Anticommuting sets for ten Pauli strings on five qubits

Each site has a spin ½ with Pauli matrices X, Y, Z, and a string is a product of these. Enclose the lowest eigenvalue E₀ of
  (a) H = −2Z₂ − 2Y₃ − 4X₄ − 2Y₁X₂ − 3X₁Z₃ + 4Z₂Y₄ − 4Y₂X₅ + 2Y₂Z₅ + Z₄Z₅ − 3Z₁Z₂Y₃
  (b) H = −Z₂ + Y₃ − X₄ − Y₁X₂ + X₁Z₃ + Z₂Y₄ + Y₂X₅ + Y₂Z₅ − Z₄Z₅ − Z₁Z₂Y₃
  (c) H = 4Z₂ − 2Y₃ + 3X₄ − Y₁X₂ − 3X₁Z₃ − 2Z₂Y₄ + 4Y₂X₅ − 2Y₂Z₅ + 3Z₄Z₅ + 2Z₁Z₂Y₃

Bounds are rounded outwards (lower ones down, upper ones up). Percentages come from the rounded numbers as printed.

(a) Giving each term its own lowest eigenvalue, E₀ ≥ −27. These terms anticommute:
  Z₂ with Y₁X₂, Y₂X₅, Y₂Z₅
  Y₃ with X₁Z₃
  X₄ with Z₂Y₄, Z₄Z₅
  Y₁X₂ with X₁Z₃, Z₂Y₄, Y₂X₅, Y₂Z₅
  Z₂Y₄ with Y₂X₅, Y₂Z₅, Z₄Z₅
  Y₂X₅ with Y₂Z₅, Z₄Z₅, Z₁Z₂Y₃
  Y₂Z₅ with Z₁Z₂Y₃
A sum Σ aP of mutually anticommuting strings squares to Σ a², so it is at least −√(Σ a²). Splitting the terms into such groups,
  −2Y₁X₂ − 2Z₂ − 4Y₂X₅ + 2Y₂Z₅ ≥ −√(4 + 4 + 16 + 4) = −2√7
  −3X₁Z₃ − 2Y₃ ≥ −√(9 + 4) = −√13
  −4X₄ + 4Z₂Y₄ + Z₄Z₅ ≥ −√(16 + 16 + 1) = −√33
  −3Z₁Z₂Y₃ ≥ −3
and E₀ ≥ −3 − 2√7 − √13 − √33 ≥ −17.6417.

Putting a = ⟨P⟩ gives Σ⟨P⟩² ≤ 1 on any such set. These inequalities can be added with weights, even where the sets overlap. The weighted sets
  5 × {Y₃, X₁Z₃}
  1 × {Y₁X₂, Z₂Y₄, Y₂X₅, Y₂Z₅}
  4 × {Z₂, Y₁X₂, Y₂X₅, Y₂Z₅}
  5 × {Y₂X₅, Y₂Z₅, Z₁Z₂Y₃}
  7 × {X₄, Z₂Y₄, Z₄Z₅}
add up to 4⟨Z₂⟩² + 5⟨Y₃⟩² + 7⟨X₄⟩² + 5⟨Y₁X₂⟩² + 5⟨X₁Z₃⟩² + 8⟨Z₂Y₄⟩² + 10⟨Y₂X₅⟩² + 10⟨Y₂Z₅⟩² + 7⟨Z₄Z₅⟩² + 5⟨Z₁Z₂Y₃⟩² ≤ 22. By Cauchy–Schwarz, with each squared coupling divided by its coefficient in that sum,
  ⟨H⟩² ≤ 22·(4/4 + 4/5 + 16/7 + 4/5 + 9/5 + 16/8 + 16/10 + 4/10 + 1/7 + 9/5) = 9724/35,
so E₀ ≥ −16.6682.

For an upper bound, take these blocks side by side (unnormalized, with Z = 1 on ↑):
  2|↑↑⟩ + 2i|↑↓⟩ + |↓↑⟩ − i|↓↓⟩ on sites 1 and 3, with ⟨Y₁⟩ = 0, ⟨Y₃⟩ = 3/5, ⟨X₁Z₃⟩ = 4/5, ⟨Z₁Y₃⟩ = 1
  (5 + 4i)|↑↑↑⟩ + (3 + 4i)|↑↑↓⟩ + 7|↑↓↑⟩ + (4 + i)|↑↓↓⟩ + (−1 + 2i)|↓↑↓⟩ + (−1 + 2i)|↓↓↓⟩ on sites 2, 4 and 5, with ⟨X₂⟩ = 3/71, ⟨Z₂⟩ = 61/71, ⟨X₄⟩ = 56/71, ⟨Y₂X₅⟩ = 28/71, ⟨Y₂Z₅⟩ = −19/71, ⟨Z₂Y₄⟩ = −41/71, ⟨Z₄Z₅⟩ = −8/71
A term's mean is the product of its parts' means in the blocks. This gives ⟨H⟩ = −2·(61/71) − 2·(3/5) − 4·(56/71) − 3·(4/5) + 4·(−41/71) − 4·(28/71) + 2·(−19/71) − 8/71 − 3·(61/71) = −5533/355 ≤ −15.5859.

Hence −16.6682 ≤ E₀ ≤ −15.5859, a gap of 6.9% of the trial energy's depth below the spectrum's mean (at 0). Numerically (uncertified) E₀ ≈ −15.9959, so the lower bound has 62% of the slack.

(b) Term by term, E₀ ≥ −10. Grouping the terms,
  −Y₁X₂ − Z₂ + Y₂X₅ + Y₂Z₅ ≥ −√(1 + 1 + 1 + 1) = −2
  X₁Z₃ + Y₃ ≥ −√(1 + 1) = −√2
  −X₄ + Z₂Y₄ − Z₄Z₅ ≥ −√(1 + 1 + 1) = −√3
  −Z₁Z₂Y₃ ≥ −1
and E₀ ≥ −3 − √2 − √3 ≥ −6.1463.

The weighted sets
  5 × {Y₃, X₁Z₃}
  6 × {Z₂, Y₁X₂, Y₂X₅, Y₂Z₅}
  4 × {Y₂X₅, Y₂Z₅, Z₁Z₂Y₃}
  6 × {X₄, Z₂Y₄, Z₄Z₅}
add up to 6⟨Z₂⟩² + 5⟨Y₃⟩² + 6⟨X₄⟩² + 6⟨Y₁X₂⟩² + 5⟨X₁Z₃⟩² + 6⟨Z₂Y₄⟩² + 10⟨Y₂X₅⟩² + 10⟨Y₂Z₅⟩² + 6⟨Z₄Z₅⟩² + 4⟨Z₁Z₂Y₃⟩² ≤ 21. By Cauchy–Schwarz,
  ⟨H⟩² ≤ 21·(1/6 + 1/5 + 1/6 + 1/6 + 1/5 + 1/6 + 1/10 + 1/10 + 1/6 + 1/4) = 707/20,
so E₀ ≥ −5.9456.

For an upper bound, take these blocks side by side:
  2|↑↑↑⟩ + 2i|↑↑↓⟩ + 2i|↑↓↑⟩ + |↑↓↓⟩ − 5|↓↑↑⟩ + 5i|↓↑↓⟩ − i|↓↓↑⟩ − |↓↓↓⟩ on sites 1, 2 and 3, with ⟨Y₂⟩ = 24/65, ⟨Z₂⟩ = 51/65, ⟨Y₃⟩ = −48/65, ⟨X₁Z₃⟩ = −42/65, ⟨Y₁X₂⟩ = 6/13, ⟨Z₁Z₂Y₃⟩ = 12/13
  (1 + i)|↑↑⟩ + (−2 − 2i)|↑↓⟩ + |↓↑⟩ − 5|↓↓⟩ on sites 4 and 5, with ⟨X₄⟩ = 11/18, ⟨Y₄⟩ = −11/18, ⟨X₅⟩ = −1/2, ⟨Z₅⟩ = −5/6, ⟨Z₄Z₅⟩ = 1/2
This gives ⟨H⟩ = −51/65 − 48/65 − 11/18 − 6/13 − 42/65 + (51/65)·(−11/18) + (24/65)·(−1/2) + (24/65)·(−5/6) − 1/2 − 12/13 = −1319/234 ≤ −5.6367.

Hence −5.9456 ≤ E₀ ≤ −5.6367, a gap of 5.5% of the trial energy's depth below the spectrum's mean (at 0). Numerically E₀ ≈ −5.7434, so the lower bound has 65% of the slack.

(c) Term by term, E₀ ≥ −26. Grouping the terms,
  −Y₁X₂ + 4Z₂ + 4Y₂X₅ − 2Y₂Z₅ ≥ −√(1 + 16 + 16 + 4) = −√37
  −3X₁Z₃ − 2Y₃ ≥ −√(9 + 4) = −√13
  3X₄ − 2Z₂Y₄ + 3Z₄Z₅ ≥ −√(9 + 4 + 9) = −√22
  2Z₁Z₂Y₃ ≥ −2
and E₀ ≥ −2 − √13 − √22 − √37 ≥ −16.3788.

The weighted sets
  3 × {Y₃, X₁Z₃}
  4 × {Z₂, Y₁X₂, Y₂X₅, Y₂Z₅}
  2 × {Y₂X₅, Y₂Z₅, Z₁Z₂Y₃}
  4 × {X₄, Z₂Y₄, Z₄Z₅}
add up to 4⟨Z₂⟩² + 3⟨Y₃⟩² + 4⟨X₄⟩² + 4⟨Y₁X₂⟩² + 3⟨X₁Z₃⟩² + 4⟨Z₂Y₄⟩² + 6⟨Y₂X₅⟩² + 6⟨Y₂Z₅⟩² + 4⟨Z₄Z₅⟩² + 2⟨Z₁Z₂Y₃⟩² ≤ 13. By Cauchy–Schwarz,
  ⟨H⟩² ≤ 13·(16/4 + 4/3 + 9/4 + 1/4 + 9/3 + 4/4 + 16/6 + 4/6 + 9/4 + 4/2) = 3029/12,
so E₀ ≥ −15.8877.

For an upper bound, take these blocks side by side:
  2|↑↑⟩ + 2i|↑↓⟩ + |↓↑⟩ − i|↓↓⟩ on sites 1 and 3, with ⟨Y₁⟩ = 0, ⟨Y₃⟩ = 3/5, ⟨X₁Z₃⟩ = 4/5, ⟨Z₁Y₃⟩ = 1
  i|↑↑⟩ + i|↑↓⟩ + 5|↓↓⟩ on sites 2 and 5, with ⟨X₂⟩ = 0, ⟨Z₂⟩ = −23/27, ⟨Z₅⟩ = −25/27, ⟨Y₂X₅⟩ = −10/27, ⟨Y₂Z₅⟩ = 10/27
  5|↑⟩ + (−2 − i)|↓⟩ on site 4, with ⟨X₄⟩ = −2/3, ⟨Y₄⟩ = −1/3, ⟨Z₄⟩ = 2/3
This gives ⟨H⟩ = 4·(−23/27) − 2·(3/5) + 3·(−2/3) − 3·(4/5) − 2·(−23/27)·(−1/3) + 4·(−10/27) − 2·(10/27) + 3·(2/3)·(−25/27) + 2·(−23/27) = −6218/405 ≤ −15.3530.

Hence −15.8877 ≤ E₀ ≤ −15.3530, a gap of 3.5% of the trial energy's depth below the spectrum's mean (at 0). Numerically E₀ ≈ −15.5673, so the lower bound has 60% of the slack.